Bounds on ground-state correlations in the infinite-U Hubbard model on the star lattice at n = 1/4

Spin-½ electrons move on an infinite two-dimensional lattice with sites A, B, C, D, E and F in each cell, and the operators c are projected so that no site is doubly occupied. Each cell's bonds, with the far end's cell offset in brackets, are of two types:
  α (in triangles): A–B, A–C, B–C, D–E, D–F, E–F
  β (between triangles): A–D, E–B(1,0), F–C(0,1)
Each site has three bonds.

  H = −Σ_bonds t T_ij,

with T_ij = Σ_σ (c†_iσ c_jσ + h.c.) and n_i = n_i↑ + n_i↓. Here t = 1. There are n = 1/4 electrons per site, or 3/2 per cell, and e is the ground-state energy per site. What can be proved about ⟨S(A00)·S(B00)⟩ and ⟨T(A00,D00)⟩, with S_i the spin at i, and about other local means, in any ground state averaged over the translations and point symmetries of H? Sites are named by position, so B10 is site B of cell (1,0).

Bounds and proved ranges are rounded outwards (lower ends down, upper ends up), and a tiny safety margin can shift even round values. Percentages and ratios come from the printed numbers.

Averaging also over spin rotations changes none of the means bounded here. The state's expectation values (moments) have the given density, and obey four more kinds of constraint. Minimizing and maximizing a mean over all symmetric moments that do so is a semidefinite program, whose dual certifies the range.

Positivity: ⟨O†O⟩ ≥ 0 for every O on one bond, and for all linear combinations of the following. Operators are taken from windows: those of radius 0 to 6, counted in bonds, around the sites A00 D00 hold 2, 6, 10, 18, 26, 42 and 54 sites. The largest supplies c_i. That of radius 2 supplies S_i; n_i; c†_i c_j; c_i c_j; ñ_i c_j; S_i c_j. Here a pair i, j is a bond; ñ_i = n_i − 2/3. Adjoints and all spin components are included. Positivity is also imposed for all O on the sites A00 D00 E00 F00 C01. These involve 791 moments and give e ≥ −0.6576.

Energy: a ground state lies below every trial state. Uncorrelated sites, filled at random, have energy 0. A Fermi sea with one fixed spin direction on each site (a net spin of 0.12 per site) gives e ≤ −0.6157. Separate strips holding 17/18 of the bonds, in matrix-product states of bond dimension 50, give e ≤ −0.6066. So the moments' energy is held below −0.6157.

Stationarity: ⟨[H, O]⟩ = 0 for every number-conserving O. A search among O of low degree gave 15 independent equations with no new moments, raising the bound to −0.6572.

Stability: the state is a ground state of H − μN for some chemical potential μ, so ⟨O†[H − μN, O]⟩ ≥ 0. This is imposed for linear combinations of one-site operators from the window of radius 2. Since μ is unknown, they have to conserve N. For Hermitian O it is the sum rule ⟨[O, [H, O]]⟩ ≥ 0:
  O = n(A00) gives 2⟨T(A00,B00)⟩ + ⟨T(A00,D00)⟩ ≥ 0.

The table has the proved ranges as constraints are added, and then as some are weakened again.
constraints | ⟨S(A00)·S(B00)⟩ | ⟨T(A00,D00)⟩ | seconds
single bonds and energy | −0.0504 to 0.0168 | 0.231 to 0.501 | <0.1
positivity and energy | −0.0256 to 0.0099 | 0.231 to 0.483 | 7
+ stationarity | −0.0242 to 0.0083 | 0.264 to 0.441 | 6
+ stability | −0.0242 to 0.0083 | 0.264 to 0.441 | 6
no energy ceiling | −0.0938 to 0.0626 | −0.001 to 0.501 | 5
no energy ceiling and no stability | −0.0938 to 0.0626 | −0.501 to 0.501 | 5
For ⟨S(A00)·S(B00)⟩, stationarity narrows the range by 8.5%. With no ceiling it is 4.8 times as wide. For ⟨T(A00,D00)⟩, stationarity narrows the range by 30%. With no ceiling it is 2.8 times as wide, and there stability cuts 50% of the range.

With all constraints, the proved ranges are these, beside uncertified values.
mean | bonds apart | proved range | best trial state
⟨T(A00,D00)⟩ | 1 | 0.264 to 0.441 | 0.326
⟨T(A00,B00)⟩ | 1 | 0.395 to 0.484 | 0.453
⟨T(A00,E00)⟩ | 2 | 0.164 to 0.325 | 0.173
⟨S(A00)·S(B00)⟩ | 1 | −0.0242 to 0.0083 | 0.0028
⟨S(A00)·S(D00)⟩ | 1 | −0.039 to 0.015 | 0.009
⟨S(A00)·S(E00)⟩ | 2 | −0.046 to 0.018 | 0.014
⟨n(A00) n(D00)⟩ | 1 | 0.009 to 0.061 | 0.036
⟨n(A00) n(B00)⟩ | 1 | 0.001 to 0.040 | 0.011
⟨n(A00) n(E00)⟩ | 2 | 0.030 to 0.075 | 0.055

The sign of the spin correlation is left open for ⟨S(A00)·S(B00)⟩, ⟨S(A00)·S(D00)⟩ and ⟨S(A00)·S(E00)⟩. The energy itself is known to 6.7% of the 0.6157 gained over the uncorrelated sites: −0.6572 ≤ e ≤ −0.6157.